The hyperfine ground state of an organic radical with 18 nuclei

A spin 1/2, S₁, has H = Σ A S₁·I (model values, MHz) with 1 × ¹³C (I = 1/2, A = 40), 1 × ¹⁹F (I = 1/2, A = 24), 2 × ¹H (I = 1/2, A = 20), 9 × ²H (I = 1, A = 15), 3 × ¹H (I = 1/2, A = −1) and 2 × ¹H (I = 1/2, A = −5). Bound the lowest energy E₀.

Bounds are rounded outwards (lower ones down, upper ones up), term by term in the sums for δ and for the coupled state. Errors come from the printed bounds.

E₀ is at least the sum of the minima of H's parts, and for spins a ≤ b a dot product lies between −a(b+1) and ab. Nucleus by nucleus, E₀ ≥ −40×(1/2)×(1/2 + 1) − 24×(1/2)×(1/2 + 1) − 2×20×(1/2)×(1/2 + 1) − 9×15×(1/2)×(1 + 1) − 3×1×(1/2)×(1/2) − 2×5×(1/2)×(1/2) = −216.25.

Call the groups' total spins S₂ to S₇. A star of bonds has no sign problem, so by Perron–Frobenius the ground state has each at its largest size, K = 1/2 for S₂, 1/2 for S₃, 2×1/2 = 1 for S₄, 9×1 = 9 for S₅, 3×1/2 = 3/2 for S₆ and 2×1/2 = 1 for S₇. Lieb–Mattis gives its total spin, S = |1/2 + 1/2 + 1 + 9 − 3/2 − 1 − 1/2| = 8. The collinear state gives E₀ ≤ −(1/2)×(40×1/2 + 24×1/2 + 20×1 + 15×9 + 1×3/2 + 5×1) = −96.75, and group by group E₀ ≥ −40×(1/2)×(1/2 + 1) − 24×(1/2)×(1/2 + 1) − 20×(1/2)×(1 + 1) − 15×(1/2)×(9 + 1) − 1×(1/2)×(3/2) − 5×(1/2)×1 = −146.25.

Slice the couplings into nested layers, each with one coupling to a sum of spins S(…):
  16 S₁·S₂ ≥ −16×(1/2)×(1/2 + 1) = −12
  4 S₁·S(2,3) ≥ −4×(1/2)×(1 + 1) = −4
  5 S₁·S(2,3,4) ≥ −5×(1/2)×(2 + 1) = −7.5
  15 S₁·S(2,3,4,5) ≥ −15×(1/2)×(11 + 1) = −90
  −S₁·S₆ ≥ −1×(1/2)×(3/2) = −0.75
  −5 S₁·S₇ ≥ −5×(1/2)×1 = −2.5
So E₀ ≥ −116.75.

The negative couplings give at least −3.25, and the positive ones can be treated better. For spin 1/2 and A > 0 the ground state has every group up and the central spin down, mixed with single flip-flops. Its energy is −ΣAK/2 − δ, where the secular equation reads δ = Σ A²K/(2ΣAK + 2δ − A). Here 2ΣAK = 374 and A²K = 40²×1/2 = 800, 24²×1/2 = 288, 20²×1 = 400, 15²×9 = 2025. The right side falls with δ, so upper and lower bounds alternate, starting from half the largest A:
  δ ≤ 20 gives δ ≥ 800/374 + 288/390 + 400/394 + 2025/399 ≥ 2.139 + 0.738 + 1.015 + 5.075 = 8.967
  δ ≥ 8.967 gives δ ≤ 800/351.934 + 288/367.934 + 400/371.934 + 2025/376.934 ≤ 2.274 + 0.783 + 1.076 + 5.373 = 9.506
  δ ≤ 9.506 gives δ ≥ 800/353.012 + 288/369.012 + 400/373.012 + 2025/378.012 ≥ 2.2662 + 0.7804 + 1.0723 + 5.3569 = 9.4758
  δ ≥ 9.4758 gives δ ≤ 800/352.9516 + 288/368.9516 + 400/372.9516 + 2025/377.9516 ≤ 2.2666 + 0.7806 + 1.0726 + 5.3579 = 9.4777
So E₀ ≥ −3.25 − (374/4 + 9.4777) = −106.2277.

From above, couple spins of sizes a and b to c (a ⊗ b → c), step by step. In a coupled state Sᵢ acts as gᵢS(X) (projection theorem), with g = 1 at first. Joining X to Y adds the energy G times the product S(X)·S(Y), where G = Σ A gᵢgⱼ over the bonds between them:
  Align S(1,7) to 3/2: g = 1/3 for spin 1/2 and 2/3 for spin 1, inner bonds −5×0.5 = −2.5.
  Align S(3,4,5) to 21/2: g = 1/21 for spin 1/2, 2/21 for spin 1 and 6/7 for spin 9.
  S(3,4,5) with S₆, 21/2 ⊗ 3/2 → 9: product (90 − 120.75 − 3.75)/2 = −17.25, G = 0, energy 0; g scales by (120.75 − 17.25)/90 = 23/20 and −3/20.
  S₂ with S(3,4,5,6), 1/2 ⊗ 9 → 19/2: product (99.75 − 0.75 − 90)/2 = 4.5, G = 0, energy 0; g scales by (0.75 + 4.5)/99.75 = 1/19 and 18/19.
  S(1,7) with S(2…6), 3/2 ⊗ 19/2 → 8: product (72 − 3.75 − 99.75)/2 = −15.75, G = 40×(1/19)×(1/3) + 24×(69/1330)×(1/3) + 20×(69/665)×(1/3) + 15×(1/3)×(621/665) − 1×(−27/190)×(1/3) = 5207/798, energy < −102.76.
So E₀ ≤ −2.5 − 102.76 = −105.26, with S = 8.

Diagonalizing 227 states certifies −106.195 ≤ E₀ ≤ −106.194 MHz. Measured from the upper end, and relative to the 9.444 that it gains below the collinear state, the errors are 1165% for nuclei, 424% for groups, 112% for layers, 0.36% for δ and 9.9% for the coupled state. At total Sᶻ = 8, ⟨Sᶻ⟩ ≈ −0.440 for S₁, 0.474 for S₂, 0.482 for S₃, 0.967 for S₄, 8.739 for S₅, −1.333 for S₆ and −0.889 for S₇.